A two-dimensional donor in a magnetic field, with a flux line: moment bounds

In effective atomic units H = ½(p + A)² − 1/r in the continuum plane, with A_φ = 5r + 0.5/r and no spin. Enclose E, the lowest level that goes as e^(imφ) with m = 0 and vanishes at the origin.

Bounds are rounded outwards (lower ones down, upper ones up). Gaps and percentages come from the printed numbers.

The radial potential is 0.125/r² − 1/r + 2.5 + 12.5r². Without the charge, the lowest radial function is g = r^(1/2) exp(−2.5r²), at 10. Write E = 10 − b. Then b > 0, and dropping the r² term gives b ≤ 8.

The true radial function ψ is positive, so μⱼ = ∫rʲgψ dr are moments of a positive measure. Testing the equation against rʲg gives (b + 5j)μⱼ₊₁ = μⱼ + ½j(j + 1)μⱼ₋₁. From μ₀ = 1,
  μ₁ = 1/b
  μ₂ = (μ₁ + μ₀)/(b + 5) = (1 + b)/[b(5 + b)]
  μ₃ = (μ₂ + 3μ₁)/(b + 10) = (16 + 4b)/[b(5 + b)(10 + b)]
  μ₄ = (μ₃ + 6μ₂)/(b + 15) = (76 + 70b + 6b²)/[b(5 + b)(10 + b)(15 + b)]
  μ₅ = (μ₄ + 10μ₃)/(b + 20) = (2476 + 830b + 46b²)/[b(5 + b)(10 + b)(15 + b)(20 + b)]
  μ₆ = (μ₅ + 15μ₄)/(b + 25) = (25276 + 22970b + 2896b² + 90b³)/[b(5 + b)(10 + b)(15 + b)(20 + b)(25 + b)]

So every Hankel determinant of the moments is positive. Each is cleared of positive factors here, and solved within the interval left so far.
  μ₀μ₂ − μ₁²: −5 + b² > 0, so b ≥ 2.2360.
  μ₁μ₃ − μ₂²: 70 + 15b − 8b² − b³ > 0, so b ≤ 3.2489.
  3×3, from μ₀ to μ₄: 3500 − 8500b − 5825b² + 450b³ + 720b⁴ + 114b⁵ + 5b⁶ > 0, so b ≥ 2.6394.
  3×3, from μ₁ to μ₅: 4543000 + 3087500b + 170850b² − 311875b³ − 100770b⁴ − 13128b⁵ − 776b⁶ − 17b⁷ > 0, so b ≤ 2.7282.
  4×4, from μ₀ to μ₆: 122235500000 + 124473750000b + 5918950000b² − 33820400000b³ − 12762068750b⁴ + 30796125b⁵ + 1029724625b⁶ + 289229125b⁷ + 40301525b⁸ + 3272175b⁹ + 156651b¹⁰ + 4095b¹¹ + 45b¹² > 0, so b ≥ 2.6888.

To illustrate, take b a little off the final result. At b = 2.67, μ₁ to μ₆ are 0.374532, 0.179209, 0.102826, 0.0666711, 0.0482986 and 0.0378882, and the matrix from μ₀ has pivots 1.00, 0.0389, 0.00181 and −0.0021. At b = 2.72, μ₁ to μ₇ are 0.3676471, 0.1771564, 0.1006366, 0.06566449, 0.04718444, 0.03723491 and 0.03142140, and the matrix from μ₁ has pivots 0.368, 0.0153, 3.29e-4 and −0.0058. So both are excluded.

Exact root isolation continues this, with abs(b) taken at the last upper bound:
last moment | degree in b | b ≥ | b ≤ | gap/abs(b) | seconds
μ₂ | 2 | 2.2 | 8.0 | 2.2 | <0.001
μ₃ | 3 | 2.2 | 3.3 | 0.41 | 0.001
μ₄ | 6 | 2.63 | 3.25 | 0.23 | 0.002
μ₅ | 7 | 2.639 | 2.729 | 0.033 | 0.003
μ₆ | 12 | 2.688 | 2.729 | 0.015 | 0.006
μ₇ | 14 | 2.6888 | 2.6967 | 0.0029 | 0.007
μ₈ | 20 | 2.6936 | 2.6967 | 0.0012 | 0.01
μ₉ | 22 | 2.69360 | 2.69426 | 2.4e-4 | 0.02
μ₁₀ | 30 | 2.69402 | 2.69426 | 8.9e-5 | 0.03
μ₁₁ | 33 | 2.694020 | 2.694074 | 2.0e-5 | 0.03
μ₁₂ | 42 | 2.694055 | 2.694074 | 7.1e-6 | 0.09
μ₁₃ | 45 | 2.6940554 | 2.6940598 | 1.6e-6 | 0.1
μ₁₄ | 56 | 2.6940583 | 2.6940598 | 5.6e-7 | 0.2
So 7.3059402 ≤ E ≤ 7.3059417. First-order theory gives b ≈ √5·Γ(1)/Γ(3/2) ≈ 2.523, which understates the binding by 6.3%.